Charge transfer with three strictly correlated electrons on 6 sites of a simple cubic lattice

A finite lattice model has three electrons, at most one per site. The sites are A (0,0,0), B (0,1,0), C (4,0,0), D (5,0,0), E (4,1,0), F (5,0,1). The screened pair energy 200 exp(−r/5)/r is rounded to w = 164, 107, 82, 22, 21, 15, 14, 14 at squared distances r² = 1, 2, 3, 16, 17, 25, 26, 27. For 0 ≤ x ≤ 0.95 the mean occupations are ρ = A 0.2, B 0.05 + x, C 1 − x, D 0.5, E 0.8, F 0.45. A plan is a mixture of configurations (lists of occupied sites) with these means, and V(x) is the least mean repulsion of any plan.

The pair energies are
    B  C   D   E   F
A 164 22  15  21  14
B     21  14  22  14
C        164 164 107
D            107 164
E                 82

Lower bounds. For a potential u on the sites, let c be the least of repulsion minus summed u over the 20 configurations. Averaging over a plan gives V(x) ≥ c + Σ u_i ρ_i(x), a line of slope u_B − u_C. Each u below is optimal at the stated x, and a configuration that attains c is in brackets.
1. At x = 0, u = (2, 0, 294, 230, 236, 148) has c = 201 − 526 = −325 (ACD) and Σuρ = 664.8 − 294x, so V ≥ 339.8 − 294x.
2. At x = 0.95, u = (65, 66, 39, 25, 15, 0) has c = 207 − 170 = 37 (ABC) and Σuρ = 79.8 + 27x, so V ≥ 116.8 + 27x.
3. Lines 1 and 2 cross at x ≈ 0.69, where u = (0, 0, 236, 172, 211, 146) has c = 207 − 447 = −240 (ACE) and Σuρ = 556.5 − 236x, so V ≥ 316.5 − 236x.
4. Lines 1 and 3 cross at x ≈ 0.40, where u = (0, 0, 267, 203, 211, 146) has c = 207 − 478 = −271 (ACE) and Σuρ = 603 − 267x, so V ≥ 332 − 267x.
5. Lines 2 and 3 cross at x ≈ 0.76, where u = (65, 66, 89, 25, 65, 0) has c = 207 − 220 = −13 (ABC) and Σuρ = 169.8 − 23x, so V ≥ 156.8 − 23x.
6. Lines 1 and 4 cross at x ≈ 0.29, where u = (0, 0, 292, 228, 236, 146) has c = 207 − 528 = −321 (ACE) and Σuρ = 660.5 − 292x, so V ≥ 339.5 − 292x.
7. Lines 3 and 5 cross at x ≈ 0.75, where u = (0, 1, 236, 172, 212, 147) has c = 117 − 359 = −242 (AEF) and Σuρ = 557.8 − 235x, so V ≥ 315.8 − 235x.

Upper bounds. At both ends, and wherever the highest line changes, a plan attains it:
x = 0: 0.45 CEF + 0.3 CDE + 0.15 ACD + 0.05 ACE + 0.05 BCD costs 0.45·353 + 0.3·435 + 0.15·201 + 0.05·207 + 0.05·199 = 339.8.
Lines 1 and 6, x = 0.3/2 = 0.15: 0.45 CEF + 0.2 BCD + 0.15 ADE + 0.15 CDE + 0.05 ACE costs 0.45·353 + 0.2·199 + 0.15·143 + 0.15·435 + 0.05·207 = 295.7.
Lines 6 and 4, x = 7.5/25 = 0.3: 0.45 CEF + 0.2 ADE + 0.2 BCD + 0.1 BDE + 0.05 BCE costs 0.45·353 + 0.2·143 + 0.2·199 + 0.1·143 + 0.05·207 = 251.9.
Lines 4 and 3, x = 15.5/31 = 0.5: 0.3 BDE + 0.25 CEF + 0.2 ADE + 0.2 BCF + 0.05 BCE costs 0.3·143 + 0.25·353 + 0.2·143 + 0.2·142 + 0.05·207 = 198.5.
Lines 3 and 7, x = 0.7: 0.5 BDE + 0.2 AEF + 0.2 BCF + 0.05 BCE + 0.05 CEF costs 0.5·143 + 0.2·117 + 0.2·142 + 0.05·207 + 0.05·353 = 151.3.
Lines 7 and 5, x = 159/212 = 0.75: 0.5 BDE + 0.2 AEF + 0.2 BCF + 0.05 BCE + 0.05 BEF costs 0.5·143 + 0.2·117 + 0.2·142 + 0.05·207 + 0.05·118 = 139.55.
Lines 5 and 2, x = 40/50 = 0.8: 0.5 BDE + 0.15 AEF + 0.15 BCF + 0.15 BEF + 0.05 ABC costs 0.5·143 + 0.15·117 + 0.15·142 + 0.15·118 + 0.05·207 = 138.4.
x = 0.95: 0.45 BEF + 0.35 BDE + 0.15 ABD + 0.05 ABC costs 0.45·118 + 0.35·143 + 0.15·193 + 0.05·207 = 142.45.
Mixing neighbouring plans attains it in between, so V is exact throughout. Its greatest sag below its end-to-end chord is 44.45, and relative to that the largest gap was 38% with 2 lines, 6.9% with 3, 4.6% with 4, 0.62% with 5 and 0.11% with 6.

At a kink two potentials are optimal, so their difference stops a combination of counts n from fluctuating:
x | slope | in every optimal plan
0.15 | −294 → −292 | n(BE) = 1
0.3 | −292 → −267 | n(ABF) = 1
0.5 | −267 → −236 | n(CD) = 1
0.7 | −236 → −235 | n(BEF) = 2
0.75 | −235 → −23 | n(AB) = 1
0.8 | −23 → 27 | n(CE) = 1
For any bias b between −235 and −23, V(x) − bx is least at x = 0.75.